Two-electron density-matrix bounds for septet Ru₂, (16e, 12o)

The bond length is set to 2.25 Å. H is the Coulomb Hamiltonian of 16 electrons in the 12 natural orbitals of a ⁷B₁u CASSCF/def2-SVP (core potential on Ru) solution, with 8 inner orbitals (2 ag, 1 b₂g, 1 b₃g, 2 b₁u, 1 b₂u, 1 b₃u) kept full. This finite model is defined by its integrals in double precision, and its lower bounds say nothing about the continuum.

Orbitals (D2h labels; main atomic weights):
1 (ag): σ; Ru 5s 98%
2 (ag): σ; Ru 4d 100%
3 (b₂u), 4 (b₃u): π; Ru 4d 100%
5 (b₁g): δ; Ru 4d 100%
6 (au): δ*; Ru 4d 100%
7 (b₂g), 8 (b₃g): π*; Ru 4d 100%
9 (b₁u): σ*; Ru 4d 94%
10 (b₁u): δ*; Ru 4d 100%
11 (ag): δ; Ru 4d 100%
12 (b₁u): σ*; Ru 5s 85%

The determinant Φ with occupations |222221111110⟩ and unpaired spins up lies at −188.0063 hartree. E is H's lowest septet eigenvalue, in millihartree (mEh) from there, and −E will be called the correlation energy. How closely does each positivity condition bound E, and what does it forbid?

Energy bounds are rounded outwards (lower ones down, upper ones up). The gaps and percentages that follow come from the printed numbers, and are rounded down where marked ≥.

⟨H⟩ is linear in the one- and two-electron density matrices (the moments), so its minimum under conditions that every state obeys is a lower bound, here certified in interval arithmetic. The minimizing moments are called the optimum. With annihilators a, occupations n = a†a and their total N, ⟨B†B⟩ ≥ 0 for any linear combination B of monomials aa (D), a†a† (Q) or a†a (G). For aaa (T1) or a†aa (T2), the three-electron terms cancel in ⟨B†B + BB†⟩ ≥ 0. With S_z = S = 3, the sum rules are ⟨X(N↑ − 11)⟩ = ⟨X(N↓ − 5)⟩ = ⟨XS₊⟩ = 0 for X = 1 or a†a. They fix 55 ↑↑, 55 ↑↓ and 10 ↓↓ electron pairs, and 0, 7 and 21 hole pairs. The 2,082 distinct moments fill blocks of these sizes.
operators | Ag | B₁g | B₂g | B₃g | Au | B₁u | B₂u | B₃u
D, Q, ΔS_z = 0 | 24 | 16 | 16 | 16 | 16 | 24 | 16 | 16
D, Q, ΔS_z = ±1 | 6 | 8 | 8 | 8 | 8 | 12 | 8 | 8
G, ΔS_z = 0 | 48 | 32 | 32 | 32 | 32 | 48 | 32 | 32
G, ΔS_z = ±1 | 24 | 16 | 16 | 16 | 16 | 24 | 16 | 16
T1, ΔS_z = ±1/2 | 102 | 98 | 98 | 98 | 98 | 102 | 98 | 98
T1, ΔS_z = ±3/2 | 23 | 29 | 29 | 29 | 29 | 23 | 29 | 29
T2, ΔS_z = ±1/2 | 342 | 306 | 306 | 306 | 306 | 342 | 306 | 306
T2, ΔS_z = ±3/2 | 102 | 98 | 98 | 98 | 98 | 102 | 98 | 98

H couples Φ by V = 143 mEh to a function with occupations |222112211110⟩ that lies Δ = 185 above it, so those two alone reach about Δ/2 − √(V² + Δ²/4) = −78. Full CI (1,152 ⁷B₁u functions) gives a state Ψ with the leading weights |222221111110⟩ 0.763, |222112211110⟩ 0.036, |221212121110⟩ 0.036, |211112222110⟩ 0.023, |212121212110⟩ 0.019, |211221122110⟩ 0.019 and occupations 1.953, 1.881, 1.876, 1.876, 1.856, 1.149, 1.117, 1.117, 1.102, 1.008, 1.004, 0.062. Another septet lies only about 5.3 mEh higher, so an optimum may resemble a mixture of states more than Ψ. Ψ proves E ≤ −190.96 and is numerically exact, so a lower bound's gap to that is its own slack. Among cheaper upper bounds, CISD (148 functions) gives −154, CISDT (436 functions) gives −155 and CISDTQ (961 functions) gives −189.16, with excitations counted by orbital occupations.

In the ladder, Pauli caps each spin orbital at one electron. An eigenvalue is the least value of a condition's mean square over B with coefficients of norm 1, and the last column has those below −10⁻⁵ of the next two conditions, at each optimum.
conditions | E ≥ | gap | gap over −E | seconds | eigenvalues
D | −18295 | 18104.04 | 9481% | 2.3 | Q −7.0, G −63
D+Pauli | −16537 | 16346.04 | 8560% | 2.3 | Q −1.0, G −13
DQ | −1831 | 1640.04 | 859% | 2.4 | G −1.6, T1 −0.47
DG | −238.8 | 47.84 | 25% | 3.0 | Q −0.11, T1 −0.092
DQG | −209.25 | 18.29 | 9.6% | 3.8 | T1 −0.054, T2 −0.082
DQG+T1 | −203.03 | 12.07 | 6.3% | 7.8 | T2 −0.020
DQG+T2 | −194.09 | 3.13 | 1.6% | 64 | T1 −0.0014
DQG+T1+T2 | −193.99 | 3.03 | 1.6% | 71 | –

D alone lets orbital 10 [δ*] hold 7.96 electrons, and Pauli closes 9.7% of the D gap.

The D+Pauli optimum violates Q, for example on orbitals 5 [δ] and 10 [δ*]. For B = a†₅↑a†₁₀↑, B†B = (1−n₅↑)(1−n₁₀↑) = 1 − n₅↑ − n₁₀↑ + n₅↑n₁₀↑ has the rounded mean 0.000 in Ψ, but −1.000 in that optimum. In all, Q closes 90% of the D+Pauli gap. Imposing this inequality alone gains next to nothing. All of Q on these 2 orbitals gains next to nothing.

The DQ optimum violates G, for example on orbitals 3, 4 [π] and 5, 11 [δ]. Take B₁ = a†₄↓a₅↓ and B₂ = a†₁₁↓a₃↓.
rounded mean of | Ψ | DQ
B₁†B₁ = (1−n₄↓)n₅↓ = n₅↓ − n₄↓n₅↓ | 0.047 | 0.043
B₂†B₂ = n₃↓(1−n₁₁↓) = n₃↓ − n₃↓n₁₁↓ | 0.875 | 0.012
B₁†B₂ = a†₅↓a₄↓a†₁₁↓a₃↓ = −a†₅↓a†₁₁↓a₄↓a₃↓ | −0.004 | 0.441
In the last column the cross term's size exceeds the Cauchy–Schwarz limit √(0.043×0.012) = 0.023. For B = B₁ − B₂, ⟨B†B⟩ = 0.043 + 0.012 − 2×0.441 = −0.827, against 0.930 in Ψ. In all, G closes 99% of the DQ gap. Imposing this 2×2 block alone gains next to nothing. All of G on these 4 orbitals gives E ≥ −1829, or 0.1% of the gain from G.

The DG optimum violates Q, for example on orbitals 5 [δ] and 6 [δ*]. For B = a†₅↓a†₆↑, B†B = (1−n₅↓)(1−n₆↑) = 1 − n₅↓ − n₆↑ + n₅↓n₆↑ has the rounded mean 0.000 in Ψ, but −0.059 in that optimum. In all, Q closes 62% of the DG gap. Imposing this inequality alone gives E ≥ −237.3, or 5.1% of the gain from Q. All of Q on these 2 orbitals gives E ≥ −235.0, or 13% of that gain.

The DQG optimum violates T1, for example on orbitals 3, 4 [π], 5 [δ], 6 [δ*] and 11 [δ]. Take B₁ = a₆↓a₄↓a₃↓ and B₂ = a₁₁↓a₆↓a₅↓ (braces are anticommutators).
rounded mean of | Ψ | DQG
{B₁†, B₁} = n₃↓n₄↓n₆↓ + (1−n₃↓)(1−n₄↓)(1−n₆↓) = 1 − n₃↓ − n₄↓ − n₆↓ + n₃↓n₄↓ + n₃↓n₆↓ + n₄↓n₆↓ | 0.031 | 0.059
{B₂†, B₂} = n₅↓n₆↓n₁₁↓ + (1−n₅↓)(1−n₆↓)(1−n₁₁↓) | 0.011 | 0.041
{B₁†, B₂} = −[n₆↓ + (1−n₆↓)]a†₃↓a†₄↓a₁₁↓a₅↓ = −a†₃↓a†₄↓a₁₁↓a₅↓ | −0.004 | 0.075
In the last column the cross term's size exceeds the Cauchy–Schwarz limit √(0.059×0.041) = 0.049. For B = B₁ − B₂, ⟨B†B + BB†⟩ = 0.059 + 0.041 − 2×0.075 = −0.050, against 0.050 in Ψ. In all, T1 closes 34% of the DQG gap. Imposing this 2×2 block alone gives E ≥ −209.19, or 1.0% of the gain from T1. All of T1 on these 5 orbitals gives E ≥ −209.19, or 1.0% of that gain.

The DQG optimum violates T2, for example on orbitals 2 [σ], 3, 4 [π], 6 [δ*] and 8 [π*]. Take B₁ = a†₂↓a₆↓a₃↓ and B₂ = a†₄↓a₈↓a₃↓.
rounded mean of | Ψ | DQG
{B₁†, B₁} = (1−n₂↓)n₃↓n₆↓ + n₂↓(1−n₃↓)(1−n₆↓) = n₂↓ − n₂↓n₃↓ − n₂↓n₆↓ + n₃↓n₆↓ | 0.039 | 0.051
{B₂†, B₂} = n₃↓(1−n₄↓)n₈↓ + (1−n₃↓)n₄↓(1−n₈↓) | 0.020 | −0.004
{B₁†, B₂} = −[n₃↓ + (1−n₃↓)]a†₄↓a†₆↓a₈↓a₂↓ = −a†₄↓a†₆↓a₈↓a₂↓ | 0.014 | 0.025
The last column's −0.004 for B₂ is already impossible, and the cross term makes it worse. For B = B₁ − 2B₂, ⟨B†B + BB†⟩ = 0.051 − 4×0.004 − 4×0.025 = −0.065, against 0.063 in Ψ. In all, T2 closes 83% of the DQG gap. Imposing this 2×2 block alone gives E ≥ −209.21, or 0.3% of the gain from T2. All of T2 on these 5 orbitals gives E ≥ −209.12, or 0.9% of that gain.

The DQG+T1 optimum violates T2, for example on orbitals 4 [π], 6 [δ*], 7, 8 [π*] and 9 [σ*]. Take B₁ = a†₆↓a₉↓a₄↓, B₂ = a†₉↓a₆↓a₄↓ and B₃ = a†₈↓a₇↓a₄↓, with {B₁†, B₂} = 0.
rounded mean of | Ψ | DQG+T1
{B₁†, B₁} = n₄↓(1−n₆↓)n₉↓ + (1−n₄↓)n₆↓(1−n₉↓) = n₆↓ − n₄↓n₆↓ + n₄↓n₉↓ − n₆↓n₉↓ | 0.0819 | 0.0987
{B₂†, B₂} = n₄↓n₆↓(1−n₉↓) + (1−n₄↓)(1−n₆↓)n₉↓ | 0.0765 | 0.0893
{B₃†, B₃} = n₄↓n₇↓(1−n₈↓) + (1−n₄↓)(1−n₇↓)n₈↓ | 0.0202 | 0.0180
{B₁†, B₃} = −[n₄↓ + (1−n₄↓)]a†₈↓a†₉↓a₇↓a₆↓ = −a†₈↓a†₉↓a₇↓a₆↓ | 0.0227 | 0.0299
{B₂†, B₃} = −[n₄↓ + (1−n₄↓)]a†₆↓a†₈↓a₉↓a₇↓ = −a†₆↓a†₈↓a₉↓a₇↓ | 0.0227 | 0.0299
For B = B₁ + B₂ − 3B₃, the last column gives ⟨B†B + BB†⟩ = 0.0987 + 0.0893 + 9×0.0180 − 6×0.0299 − 6×0.0299 = −0.0088, against 0.0678 in Ψ. In all, T2 closes 75% of the DQG+T1 gap. Imposing this 3×3 block alone gains next to nothing. All of T2 on these 5 orbitals gains next to nothing.

The optima's moments, here and above, are uncertified. In this selection, n with no arrow counts both spins, and S is an orbital's spin.
rounded mean of | Ψ | DQG+T1+T2 | DQG+T1 | DQG | DQ
n₁ | 1.953 | 1.946 | 1.930 | 1.912 | 1.107
n₂ | 1.881 | 1.874 | 1.866 | 1.855 | 1.460
n₃, n₄ | 1.876 | 1.873 | 1.864 | 1.854 | 1.431
n₅ | 1.856 | 1.826 | 1.769 | 1.643 | 1.411
n₆ | 1.149 | 1.144 | 1.137 | 1.114 | 1.371
n₇, n₈ | 1.117 | 1.118 | 1.119 | 1.123 | 1.306
n₉ | 1.102 | 1.106 | 1.108 | 1.112 | 1.305
n₁₀ | 1.008 | 1.015 | 1.031 | 1.058 | 1.371
n₁₁ | 1.004 | 1.036 | 1.105 | 1.248 | 1.419
n₁₂ | 0.062 | 0.072 | 0.090 | 0.104 | 1.083
a†₁₂↑a†₁₂↓a₁↓a₁↑ | −0.073 | −0.081 | −0.077 | −0.081 | −0.012
a†₁₂↑a†₁₂↓a₂↓a₂↑ | −0.032 | −0.031 | −0.042 | −0.047 | 0.026
a†₁₂↑a†₁₂↓a₃↓a₃↑ | −0.010 | −0.010 | −0.015 | −0.021 | 0.034
S₁₀·S₁₁ | 0.246 | 0.237 | 0.216 | 0.178 | 0.084
S₉·S₁₁ | 0.223 | 0.214 | 0.197 | 0.162 | 0.087

So −193.99 ≤ E ≤ −190.96. CISD provably holds at least 154/209.25 ≥ 73.5% of the correlation energy by DQG, and 154/193.99 ≥ 79.3% by DQG+T1+T2.